The scattering length of the potential e^(−r) − e^(−2r) in the s wave, bounded by its Born series

In the continuum in three dimensions, H = −∇² + g v(r) (ħ = 1, mass ½), with v(r) = e^(−r) − e^(−2r). At zero energy and ℓ = 0 the radial function R approaches 1 − a/r. How tightly do N Born terms confine a at g = −1.09 and g = 6, and what changes with v multiplied by e^(−r)?

Bounds are rounded outwards (lower ones down, upper ones up), as is the limit on the eigenvalues x, but coefficients in formulas go to the nearest. Percentages, except shares of μ, come from the printed numbers.

Expand r R = Σ(−g)ⁿfₙ from the free solution f₀ = r. Later orders are bounded and solve −fₙ₊₁″ = v fₙ with fₙ₊₁(0) = 0. Then a = m₀g − m₁g² + m₂g³ − …, with mₙ = fₙ₊₁(∞).

v f₀ = r e^(−r) − r e^(−2r)
f₁ = 7/4 − (2 + r)e^(−r) + (1/4 + r/4)e^(−2r)
m₀ = 7/4 = 1.75
v f₁ = 7e^(−r)/4 − (15/4 + r)e^(−2r) + (9/4 + 5r/4)e^(−3r) − (1/4 + r/4)e^(−4r)
f₂ = 3047/3456 − 7e^(−r)/4 + (19/16 + r/4)e^(−2r) − (37/108 + 5r/36)e^(−3r) + (3/128 + r/64)e^(−4r)
m₁ = 3047/3456 ≈ 0.8816551
v f₂ = 3047e^(−r)/3456 − 9095e^(−2r)/3456 + (47/16 + r/4)e^(−3r) − (661/432 + 7r/18)e^(−4r) + (1265/3456 + 89r/576)e^(−5r) − (3/128 + r/64)e^(−6r)
f₃ = 206143/432000 − 3047e^(−r)/3456 + 9095e^(−2r)/13824 − (149/432 + r/36)e^(−3r) + (745/6912 + 7r/288)e^(−4r) − (7393/432000 + 89r/14400)e^(−5r) + (11/13824 + r/2304)e^(−6r)
m₂ = 206143/432000 ≈ 0.4771829
m₃ ≈ 0.2605715, m₄ ≈ 0.1424777, m₅ ≈ 0.07792175, m₆ ≈ 0.04261724

These are moments of a positive measure μ on the eigenvalues x of the Birman–Schwinger kernel K = √v (−∇²)⁻¹ √v, and a = ∫ g dμ/(1 + gx). Here Tr K = 3/4 = 0.75, which exceeds each x, so 0 < x < 1/1.33. For g > −1.33, Jensen's inequality for dμ shows that (7g/4)/(1 + 3047g/6048) is below a for repulsion and above it for attraction. For x dμ it gives a ≤ 7g/4 − (3047g²/3456)/(1 + 206143g/380875). For (1 − 1.33x)dμ, whose mean is (m₁ − 1.33m₂)/(m₀ − 1.33m₁) ≈ 0.427784, it gives a ≥ 1.33952g/(1 + 0.427784g) + 0.410475g/(1 + 100g/133). With m₀m₂ − m₁² ≈ 0.057754, m₀m₃ − m₁m₂ ≈ 0.035289 and m₁m₃ − m₂² ≈ 0.0020307, the two-point Gauss rule sharpens the first formula to (7g/4 + 0.187640g²)/(1 + 0.611026g + 0.0351606g²). Decimals are shown rounded, while these formulas, the Born sums and the bounds use unrounded ones. The tables use such rules for N moments, fixing nodes at the ends of the range as needed (Radau, Lobatto), and gaps are relative to a as found by direct integration.

At g = −1.09 the sector has no bound state, since 1.09 < 1.33:
N | Born sum | lower | upper | gap
1 | −1.908 | −10.58 | −1.90 | 194%
2 | −2.955 | −7.72 | −4.23 | 78%
3 | −3.573 | −5.22 | −4.462 | 17%
4 | −3.941 | −4.566 | −4.48313 | 1.8%
5 | −4.160 | −4.4856 | −4.483575 | 0.045%
6 | −4.291 | −4.483645 | −4.48358841 | 0.0013%
Direct integration (uncertified) gives −4.48358856, so the four-term sum misses by 12% and the Gauss rule by 0.010%.

At g = 6 the series diverges, its radius being below m₀/m₁ ≈ 1.985:
N | Born sum | lower | upper | gap
1 | 10.50 | 1.90 | 10.50 | 295%
2 | −21.24 | 2.61 | 4.75 | 73%
3 | 81.83 | 2.70 | 3.03 | 11%
4 | −255.9 | 2.9088 | 2.997 | 3.0%
5 | 852.0 | 2.9104 | 2.91704 | 0.23%
6 | −2783 | 2.916018 | 2.91683 | 0.028%
7 | 9147 | 2.916028 | 2.9160689 | 0.0014%
Direct integration (uncertified) gives 2.9160655, so the upper bound has 92% of the slack at N = 4.

With v multiplied by e^(−r):
v f₀ = r e^(−2r) − r e^(−3r)
f₁ = 19/108 − (1/4 + r/4)e^(−2r) + (2/27 + r/9)e^(−3r)
m₀ = 19/108 ≈ 0.1759259
v f₁ = 19e^(−2r)/108 − 19e^(−3r)/108 − (1/4 + r/4)e^(−4r) + (35/108 + 13r/36)e^(−5r) − (2/27 + r/9)e^(−6r)
f₂ = 64739/3888000 − 19e^(−2r)/432 + 19e^(−3r)/972 + (3/128 + r/64)e^(−4r) − (253/13500 + 13r/900)e^(−5r) + (1/324 + r/324)e^(−6r)
m₁ = 64739/3888000 ≈ 0.01665098
m₂ ≈ 0.001684527, m₃ ≈ 0.0001717968
Now Tr K = 5/36 ≈ 0.13889, so 0 < x < 1/7.2. For g > −7.2, 0.133759g/(1 + 0.0807008g) + 0.0421670g/(1 + 5g/36) ≤ a ≤ 19g/108 − (64739g²/3888000)/(1 + 0.101167g). At g = −1.09 that is −0.214021 ≤ a ≤ −0.2139941, around the integrated −0.2139966723, a gap of 0.013% instead of 17%. The Gauss rule (19g/108 + 0.00338088g²)/(1 + 0.113865g + 0.00120188g²) gives a ≤ −0.2139966637. Numerically, the largest x is 1/9.792 instead of 1/1.828, and its share of μ 92% instead of 91%.